Laser alignment of thiazole-2-carbaldehyde at 30 GW/cm²

Treat thiazole-2-carbaldehyde (SMILES O=Cc1nccs1), with the dihedral S–C–C–O near 0°, as a rigid rotor with polarizabilities 15.26, 11.94 and 6.66 Å³ along its principal axes of inertia a, b and c (B3LYP/def2-SVPD), in a linearly polarized, nonresonant laser. With no angular momentum about the polarization, a state is a function of the polarization's direction n = (x, y, z) in that frame. In GHz, with L = −i n×∇ on the unit sphere, rounded rotational constants, a coupling of 0.3163 per Å³·GW/cm² and an isotropic shift dropped,

H = 5.08 L_x² + 1.95 L_y² + 1.41 L_z² − 81.6x² − 50.1y².

Ignoring nuclear spin, bound the ground level E, the distance δ to the lowest level that is odd under n → −n, and the alignment ⟨x²⟩. All claims are about this model, not about experiment.

Bounds, including derived ones, are rounded outwards (lower ones down, upper ones up). Percentages come from the printed numbers.

Write X = x², Y = y² and Z = z², so that X + Y + Z = 1. Since ‖(iL_x − w·yz)ψ‖² ≥ 0, L_x² ≥ w(Z − Y) − w²YZ for any real w, and cyclically for the other axes. The choices w = (−1.4, 5.73, −4.36) give

5.08 L_x² ≥ −7.112(Z − Y) − 9.9568YZ,
1.95 L_y² ≥ 11.1735(X − Z) − 64.024155ZX,
1.41 L_z² ≥ −6.1476(Y − X) − 26.803536XY,

so H ≥ U ≈ −64.279X − 49.136Y − 18.286Z − 9.957YZ − 64.024ZX − 26.804XY. A quadratic on a triangle is lowest at a corner, or at a stationary point of an edge or of the inside. The corners give −64.279, −49.136 and −18.286, and the stationary points −65.548 at (0.859, 0, 0.141), −65.547 at (0.782, 0.218, 0) and −65.563 at (0.82, 0.108, 0.073). Hence E ≥ −65.57, where the potential alone gives −81.6.

The table shows what each square is worth, with the other w's optimized again. If the w's add to zero, U is the local energy of the exponential of a quadratic form, as in Barta's method. Slack is the distance to the best upper bound below, −64.07430764, relative to the zero-point energy 17.5.

choice | bound | slack
all three free | −65.57 | 8.5%
sum zero: (−1.38, 5.8, −4.42) | −65.57 | 8.5%
without 5.08 L_x² | −65.85 | 10%
without 1.95 L_y² | −73.37 | 53%
without 1.41 L_z² | −69.04 | 28%

Here the third free parameter gains almost nothing over Barta's form.

From above, |x|⁴ has ⟨x²⟩ = 9/11 and energy 3.36·16/7 − 81.6·9/11 − 50.1/11, so E ≤ −63.63, too high by 2.5% of the zero-point energy. To converge, keep the spherical harmonics of one parity up to degree J (Ritz's upper bound), and among the rest replace the potential by −81.6. That lowers H and leaves only degree J + 2 coupled, while higher degrees lie above 1.41(J + 4)(J + 5) − 81.6.

J (even, odd) | E | odd level | δ | time
0, 1 | [−81, −43] | [−75, −55] | [−32, 26] | 10 ms
2, 3 | [−67.8, −61.2] | [−64.8, −63.2] | [−3.6, 4.6] | 10 ms
4, 5 | [−64.18, −63.90] | [−64.064, −64.022] | [−0.17, 0.16] | 10 ms
6, 7 | [−64.0755, −64.0704] | [−64.05210, −64.05157] | [0.0183, 0.0240] | 10 ms
8, 9 | [−64.074315, −64.074270] | [−64.0519955, −64.0519922] | [0.022274, 0.022323] | 20 ms
10, 11 | [−64.07430786, −64.07430764] | [−64.051995037, −64.051995023] | [0.0223126, 0.0223129] | 30 ms

This passes the three squares at J = 4. Without the laser δ would be 3.36, so it is now 0.0066 of that. E is concave in the coefficient 81.6 of −x², with slope −⟨x²⟩. It is at least −63.421 at 80.8 and −64.7291 at 82.4, and at most −64.0743 midway. So (−63.421 + 64.0743)/0.8 ≤ ⟨x²⟩ ≤ (−64.0743 + 64.7291)/0.8, and the a axis of thiazole-2-carbaldehyde has 0.8166 ≤ ⟨x²⟩ ≤ 0.8185. The last Ritz state has means (0.818, 0.103, 0.08) for (X, Y, Z), uncertified.

Gaps and ratios use the printed bounds unless stated. Intermediate decimals and uncertified values are each rounded from full precision.